Is there a gap in a four-state chain with the moves 03 ↔ 12, 11 ↔ 20 and 21 ↔ 30?

Each site of an infinite chain has the states |0⟩, |1⟩, |2⟩, |3⟩, and H = Σhᵢ, where hᵢ acts on 2 consecutive sites as 3P₁ + P₂ + P₃ + P₄, with orthogonal projectors on
P₁: |03⟩ − |12⟩
P₂: |11⟩ − 2|20⟩
P₃: |21⟩ − 2|30⟩
P₄: the span of |01⟩, |32⟩, |33⟩
Bound Δ, the infimum of the positive spectrum over all finite defects and domain walls between zero-energy states.

All bounds are rounded outwards (lower ones down, upper ones up). The percentage width comes from the printed bounds, as does the percentage after “at least”, which is rounded down.

The moves conserve the count N(1) + 2N(2) + 3N(3). Up to period 3, the repeating patterns on which no term acts are 0, 2 and 13.

Upper bounds. H maps a finite defect in such patterns only to other shapes and positions of it, and any positive level among these is at least Δ (z is the Bloch phase per step, tried at ±1). A search of hundreds of defects for low levels gave these examples:
- …222 32 000… and …222 311 000… form a closed class, which stays in place. On it 5H = [[9,−2], [−2,1]]. Here the lowest level is (5 − 2√5)/5 ≤ 0.1056.
- …1313 0 3131… and …3131 2 1313… form a closed class, which travels in steps of 2. On it 10H = [[23,−4−15z⁻¹], [−4−15z,17]]. At z = 1 the lowest level is (20 − √370)/10 ≤ 0.07647.
- …222 1313 000… belongs to a closed class of 21 shapes, which stays in place. Here the lowest level is at most 0.05424.
- …222 1 1313… reaches more than 1000 shapes. Keeping 3, 10, 40, 200, 1000 of them, always adding the narrowest neighbour (widths up to 2, 4, 9, 20, 45), and minimizing ⟨H²⟩/⟨H⟩, which ignores zero modes, gives Δ ≤ 0.453, 0.155, 0.0615, 0.050447, 0.0503512.

On 3 sites, h₁+h₂ splits the strings on which it acts into connected classes. Those with the lowest nonzero levels are:
003 012 (and 2 more with this spectrum): [[3,−3], [−3,5]]/2, characteristic polynomial 2x² − 8x + 3, eigenvalues (4 − √10)/2, (4 + √10)/2
011 020: [[6,−2], [−2,4]]/5, characteristic polynomial 5x² − 10x + 4, eigenvalues (5 − √5)/5, (5 + √5)/5
021 030 111 120 201: [[2,−4,0,0,0], [−4,23,0,−15,0], [0,0,4,−4,−4], [0,−15,−4,23,0], [0,0,−4,0,18]]/10, characteristic polynomial (x − 1)(125x⁴ − 750x³ + 1095x² − 230x + 6), eigenvalues 0.0304, 0.215, 1, 1.91, …
113 203 212 302: [[2,−4,0,0], [−4,23,−15,0], [0,−15,17,−4], [0,0,−4,8]]/10, characteristic polynomial x(x − 1)(2x² − 8x + 3), eigenvalues 0, (4 − √10)/2, 1, (4 + √10)/2
211 220 301: [[2,−2,−2], [−2,4,0], [−2,0,9]]/5, characteristic polynomial (x − 1)(25x² − 50x + 4), eigenvalues (5 − √21)/5, 1, (5 + √21)/5
213 303 312: [[2,−4,0], [−4,23,−15], [0,−15,15]]/10, characteristic polynomial x(5x² − 20x + 9), eigenvalues 0, (10 − √55)/5, (10 + √55)/5
311 320: [[1,−2], [−2,9]]/5, characteristic polynomial 5x² − 10x + 1, eigenvalues (5 − 2√5)/5, (5 + 2√5)/5

Lower bounds. Let εₘ be the least nonzero level of m consecutive terms with open ends. Terms more than 1 apart commute, so their products are ≥ 0, and ‖h‖ ≤ 3. Squaring the block and adding its translates, as Knabe did, then gives Δ ≥ (mεₘ − 3)/(m − 1), which no length below makes positive. More flexibly, a semidefinite program makes Σᵢⱼhᵢhⱼ/(m − |i − j|) − γΣhᵢ/m + Y⊗1 − 1⊗Y ≥ 0 on the block, where Y acts on the excited states of m − 1 terms, within each class of strings that they connect. Over all translates Y cancels and only distant products are missing, so H² ≥ γH and Δ ≥ γ.
m | largest matrix | εₘ ≥ | in the class of | unknowns in Y | γ | seconds
2 | 5 | 0.0303 | 021 | 6 | fails (≈ −1.0) | 0.03
3 | 10 | 0.00211 | 1131 | 70 | fails (≈ −0.17) | 0.08
4 | 25 | 0.00211 | 11310 | 552 | 0.0406 | 1
5 | 71 | 0.00211 | 113100 | 3896 | 0.0503500 | 12

What mattered at m = 4. Each version of that inequality is limited by a worst block state (uncertified), whose products at distance 0, 1, … add up to about the best γ, in units of its energy. With Y = 0 it has 18, 37, 45, ≈0% of its energy on successive terms, whereas Y forces equal shares.
version | % of its energy in the leading parts of h | products by distance | γ
Y = 0 | P₂: 47, P₁: 26, P₃: 17, P₄: 10 | 1.517, −2.090, 0.158, ≈0 | none
no products beyond distance 1 | P₃: 29, P₄: 26, P₂: 23, P₁: 22 | 1.445, −1.780 | none
full | P₂: 35, P₄: 26, P₃: 26, P₁: 13 | 1.2522, −1.3698, 0.1455, 0.0127 | 0.0406

So 0.0503500 ≤ Δ ≤ 0.0503512, a width of 0.0024% of the upper bound. The level ε₅ ≤ 0.00212, with 14, 44, 42, ≈0, ≈0% of its energy on successive terms (averaged over its degenerate states), lies at least 95% below Δ: the ends put it inside the bulk gap.